Eight neutrons in the 0h11/2 shell with a schematic force: bounds on the ground state

Eight neutrons occupy one j = 11/2 orbit, a finite basis of 12 states. In MeV,
H = −n₀ − n₂ − n₄ − 2 n₆ − n₈ + 2 n₁₀,
where n_J counts the pairs of angular momentum J = 0, 2, …, 10. Bound E, the lowest of the 33 levels with any total spin I.

After allowing for any numerical error, bounds are rounded outwards (lower ones down, upper ones up). Gaps and percentages come from the printed numbers.

⟨H⟩ depends only on the mean n_J ≥ 0, so minimizing it under any conditions that every state obeys bounds E from below. There are 8·7/2 = 28 pairs, so E ≥ 28·(−2) = −56. That minimum has n₆ = 28.

The square of the rank-k multipole operator (k = 1, …, 11) can't be negative. Recoupled into pairs, it is G_k = 8 + 2 Σ R_k(J) n_J ≥ 0, with R_k(J) = −12{11/2 11/2 J; 11/2 11/2 k} (a 6j symbol). The four holes form pairs too. In a channel of w = 2J + 1 states, reordering the operators counts h_J = n_J + w(1 − 2·8/12) ≥ 0 of them, so n₀ ≥ 1/3, n₂ ≥ 5/3, n₄ ≥ 3, n₆ ≥ 13/3, n₈ ≥ 17/3 and n₁₀ ≥ 7. With v particles unpaired (the seniority), the quasi-spin Casimir gives n₀ = (8 − v)(6 − v)/24. The levels divide into 1 with v = 0, 5 with v = 2 and 27 with v = 4, so n₀ ≤ 2.

Of these 18 inequalities the minimum violates eleven. Each step imposes the violated one that raises the bound most. Only the closest runners-up are named, and bounds come from the unrounded minima.
1. Imposing n₁₀ ≥ 7 gives E ≥ −28.00, at n₆ = 21 and n₁₀ = 7. In its place, G₁ (which was −15) would give −38.00, G₉ (which was −14) would give −47.33 and G₅ (which was −11) would give −48.46.
2. G₅ = 8 − (14586 n₀ − 102 n₂ − 5695 n₄ + 4953 n₆ − 2445 n₈ + 4851 n₁₀)/7293 is −10.9 there. Imposing G₅ ≥ 0 gives E ≥ −20.53, at n₄ ≈ 7.48, n₆ ≈ 13.52 and n₁₀ = 7. In its place, n₈ ≥ 17/3 would give −22.34, G₉ (which was −8.3) would give −22.74 and n₄ ≥ 3 would give −25.00.
3. Imposing n₈ ≥ 17/3 gives E ≥ −18.80, at n₄ ≈ 3.54, n₆ ≈ 11.79, n₈ = 17/3 and n₁₀ = 7. In its place, G₄ (which was −7.5) would give −18.94.
4. G₉ = 8 − (646646 n₀ − 260338 n₂ + 35853 n₄ + 250705 n₆ + 53767 n₈ + 1859 n₁₀)/323323 is −2.52 there. Imposing G₉ ≥ 0 gives E ≥ −17.75, at n₂ ≈ 1.99, n₄ ≈ 2.60, n₆ ≈ 10.75, n₈ = 17/3 and n₁₀ = 7. In its place, G₂ (which was −2.8) would give −17.85.
5. Imposing n₀ ≥ 1/3 gives E ≥ −17.03, at n₀ = 1/3, n₂ ≈ 2.16, n₄ ≈ 2.82, n₆ ≈ 10.03, n₈ = 17/3 and n₁₀ = 7. In its place, G₈ (which was −0.84) would give −17.44.
6. G₁ = 8 − (286 n₀ + 262 n₂ + 206 n₄ + 118 n₆ − 2 n₈ − 154 n₁₀)/143 is −1.3 there. Imposing G₁ ≥ 0 gives E ≥ −16.79, at n₀ = 1/3, n₂ ≈ 2.04, n₄ ≈ 2.19, n₆ ≈ 9.78, n₈ ≈ 6.65 and n₁₀ = 7. In its place, n₄ ≥ 3 would give −16.93.
7. Imposing n₄ ≥ 3 gives E ≥ −16.24, at n₀ = 1/3, n₂ ≈ 1.65, n₄ = 3, n₆ ≈ 9.24, n₈ ≈ 6.78 and n₁₀ = 7. In its place, G₈ (which was −0.49) would give −16.58.
8. Imposing n₂ ≥ 5/3 gives E ≥ −16.20, at n₀ = 1/3, n₂ = 5/3, n₄ = 3, n₆ = 46/5, n₈ = 34/5 and n₁₀ = 7.
Now all 18 hold, and G₅, n₈ ≥ 17/3 and G₉ are no longer tight. The linear program's multipliers give a certificate, in which no term after the first is negative in this sector. Using Σ n_J = 28,
H = −81/5 + (26/15) h₁₀ + (12/5) h₀ + (143/120) G₁ + (26/15) h₄ + (11/5) h₂ ≥ −81/5.
Leaving out one group at a time, the linear program falls to −17.82 without the hole pairs and to −17.34 without the odd-rank G_k, and can spare seniority or the even-rank G_k.

Trial states in this sector bound E from above. The one of seniority 0, with n_J ≈ 2.00, 2.00, 3.60, 5.20, 6.80, 8.40, gives E ≤ −7.99. The best vector in 33 determinants (10 ms), with n_J ≈ 0.36, 1.86, 3.82, 7.17, 7.71, 7.07, gives E ≤ −13.96. The best vector's excess of 2.24 MeV over −16.20 comes from the certificate's terms (multiplier times value in the unrounded state), led by (26/15)·0.823 for h₄ (64%), (11/5)·0.190 for h₂ (19%), (143/120)·0.168 for G₁ (9%), (26/15)·0.0698 for h₁₀ (5%) and (12/5)·0.0294 for h₀ (3%).

For O of the form a†a†a† (T1) or a†a†a (T2), the three-body terms of O†O + OO† ≥ 0 cancel, which leaves 28 matrix conditions on the n_J, of size ≤ 6. Step 8 violates ten, above all T2 at rank 15/2. That one implies 191 n₀ + 28 n₂ + 152 n₄ − 66 n₆ − 37 n₈ + 18 n₁₀ ≥ 0, where step 8 has −166, and this cut alone gives −15.00. With all 28, a minimum (uncertified) has n_J ≈ 0.35, 1.86, 3.63, 7.64, 7.52, 7.00.
conditions | E ≥ | gap | time
sum rules | −56.00 | 586% | <1 ms
linear program | −16.20 | 31% | 2 ms
+ T1 | −16.20 | 31% | 20 ms
+ T2 | −14.64 | 9.5% | 50 ms
Gaps to the upper bound are shares of the 7.17 MeV of binding below −6.79, the mean energy of all states. So −14.64 ≤ E ≤ −13.96 MeV, with the lower bound from the T2 row, whose own certificate isn't printed.

Adding ⟨H⟩ ≤ −13.96 and extremizing each n_J encloses its mean in the true lowest state.
J | linear program | + T1, T2
0 | 0.33 to 1.16 | 0.33 to 0.80
2 | 1.66 to 2.69 | 1.66 to 2.35
4 | 3.00 to 4.30 | 3.03 to 4.30
6 | 6.96 to 9.63 | 6.96 to 8.11
8 | 5.66 to 8.78 | 6.65 to 8.24
10 | 7.00 to 7.84 | 7.00 to 7.39
An average state has n₆ = 182/33, so the lowest one has at least 1.2 times as many J = 6 pairs.